Bounds on the charge dispersion of a superconducting island with Josephson energy −12 cos φ − 6 cos 3φ

A superconducting island has H = 4(n − g)² + V in units of its charging energy e²/2C, with V = −12 cos φ − 6 cos 3φ. The phase φ has period 2π, and n = −i d/dφ counts Cooper pairs, with no cut-off. The offset charge is g. V has a local minimum of −18.0 at φ = 0; local minima of −1.15 at φ ≈ ±1.86; local maxima of 1.15 at φ ≈ ±1.28; a local maximum of 18.0 at φ = π. Bound the charge dispersion, Δ, which is the ground energy at g = ½ minus that at g = 0.

Bounds, including derived ones, are rounded outwards (lower ones down, upper ones up). The relative width of Δ's interval comes from the printed numbers.

Gauging g away makes ψ periodic at g = 0 and antiperiodic at g = ½. Let E₀ be the lowest periodic level, and E₊ and E₋ the lowest even and odd antiperiodic ones, so that Δ = min(E₊, E₋) − E₀. In z = cos φ, V = −24z³ + 6z. Each of these states has the sign of a known function G, so μₜ = ∫zᵗ Gψ dφ are moments of a positive measure (Handy and Bessis). Write (H − E)Gh = GR, with primes for d/dz. Then ∫GRψ = 0 for h = zᵗ is their recursion, and their Hankel minors are nonnegative.
For E₀, with G = 1 and μ₀ = 1:
  R = (4z² − 4)h″ + 4zh′ + (−24z³ + 6z − E)h
  −24μₜ₊₃ + 6μₜ₊₁ + [4t² − E]μₜ − 4t(t − 1)μₜ₋₂ = 0
  μ₃ = (−E + 6μ₁)/24
  μ₄ = (4μ₁ − Eμ₁ + 6μ₂)/24
  μ₅ = (−32 − E + 6μ₁ + 64μ₂ − 4Eμ₂)/96
  μ₂μ₄ − μ₃² = (−E² + 12Eμ₁ − 36μ₁² + 96μ₁μ₂ − 24Eμ₁μ₂ + 144μ₂²)/576 ≥ 0
For E₊, with G = cos(φ/2) and μ₀ = 1:
  R = (4z² − 4)h″ + (8z − 4)h′ + (−24z³ + 6z + 1 − E)h
  −24μₜ₊₃ + 6μₜ₊₁ + [(2t + 1)² − E]μₜ − 4tμₜ₋₁ − 4t(t − 1)μₜ₋₂ = 0
  μ₃ = (1 − E + 6μ₁)/24
  μ₄ = (−4 + 9μ₁ − Eμ₁ + 6μ₂)/24
  μ₅ = (−31 − E − 26μ₁ + 100μ₂ − 4Eμ₂)/96
  μ₂μ₄ − μ₃² = (−1 + 2E − E² − 12μ₁ + 12Eμ₁ − 96μ₂ − 36μ₁² + 216μ₁μ₂ − 24Eμ₁μ₂ + 144μ₂²)/576 ≥ 0
For E₋, with G = sin(φ/2) and μ₀ = 1:
  R = (4z² − 4)h″ + (8z + 4)h′ + (−24z³ + 6z + 1 − E)h
  −24μₜ₊₃ + 6μₜ₊₁ + [(2t + 1)² − E]μₜ + 4tμₜ₋₁ − 4t(t − 1)μₜ₋₂ = 0
  μ₃ = (1 − E + 6μ₁)/24
  μ₄ = (4 + 9μ₁ − Eμ₁ + 6μ₂)/24
  μ₅ = (−31 − E + 38μ₁ + 100μ₂ − 4Eμ₂)/96
  μ₂μ₄ − μ₃² = (−1 + 2E − E² − 12μ₁ + 12Eμ₁ + 96μ₂ − 36μ₁² + 216μ₁μ₂ − 24Eμ₁μ₂ + 144μ₂²)/576 ≥ 0

An h with R > 0 contradicts this, and so excludes E. For G = 1 and E = −8.3,
  h = −z⁵ − z⁴ − 0.5z³ − z² − 2z − 0.64
  h′ = −5z⁴ − 4z³ − 1.5z² − 2z − 2
  h″ = −20z³ − 12z² − 3z − 2
  R = 24z⁸ + 24z⁷ + 6z⁶ − 90.3z⁵ − 27.3z⁴ + 67.21z³ + 11.7z² − 16.44z + 2.688
R is positive for −1 < z < 1, with minimum 0.073 at z ≈ 0.920. Here h changes sign at z ≈ −0.387. Kept only where h < 0, so that hR < 0, the test function is a trial state of energy below E, so E₀ < −8.3.
For G = cos(φ/2) and E = −11,
  h = z³ + 2z² − z + 1.9
  h′ = 3z² + 4z − 1
  h″ = 6z + 4
  R = −24z⁶ − 48z⁵ + 30z⁴ + 26.4z³ + 54z² − 48.6z + 10.8
R is positive for −1 < z < 1. As h > 0 too, the local energy E + R/h exceeds E, and E₊ > −11 (Barta).
The table has the best bounds found as more moments are used, each with an exactly checked h. Diagonalization guides the search for E.

moments up to | E₀ | E₊ | E₋ | Δ | seconds
z⁴ | [−16.2, 2.0] | [−15.4, 1.1] | [−11.4, 6.2] | ≤ 17.3 | 0.1
z⁶ | [−10.8, −5.0] | [−10.2, −6.9] | [−1.1, 5.2] | ≤ 3.9 | 0.1
z⁸ | [−9.05, −8.40] | [−8.92, −8.55] | [2.31, 2.98] | ≤ 0.5 | 0.1
z¹⁰ | [−8.753, −8.704] | [−8.739, −8.714] | [2.719, 2.753] | ≤ 0.039 | 0.1
z¹² | [−8.7296, −8.7268] | [−8.7264, −8.7251] | [2.7374, 2.7408] | [0.0004, 0.0045] | 0.2
z¹⁶ | [−8.7282377, −8.7282344] | [−8.7256795, −8.7256782] | [2.7392632, 2.7392655] | [0.0025549, 0.0025595] | 0.3
z²⁰ | [−8.72823607, −8.72823606] | [−8.72567880, −8.72567879] | [2.73926444, 2.73926445] | [0.00255726, 0.00255728] | 0.4

The last interval for Δ has a width of 7.8×10⁻⁶ times its midpoint. At g = ½ the ground state is even about φ = 0 in this gauge, and the first excitation energy lies in [11.46494323, 11.46494325].

The same method gives Δ as the capacitance is scaled, with V and the unit of energy kept. The factor 3 was not tried, as diagonalization gives too small a Δ there.

factor | Δ
0.5 | [0.08029382, 0.08029427]
1 | [0.00255726, 0.00255728]
2 | [0.000015165, 0.000015177]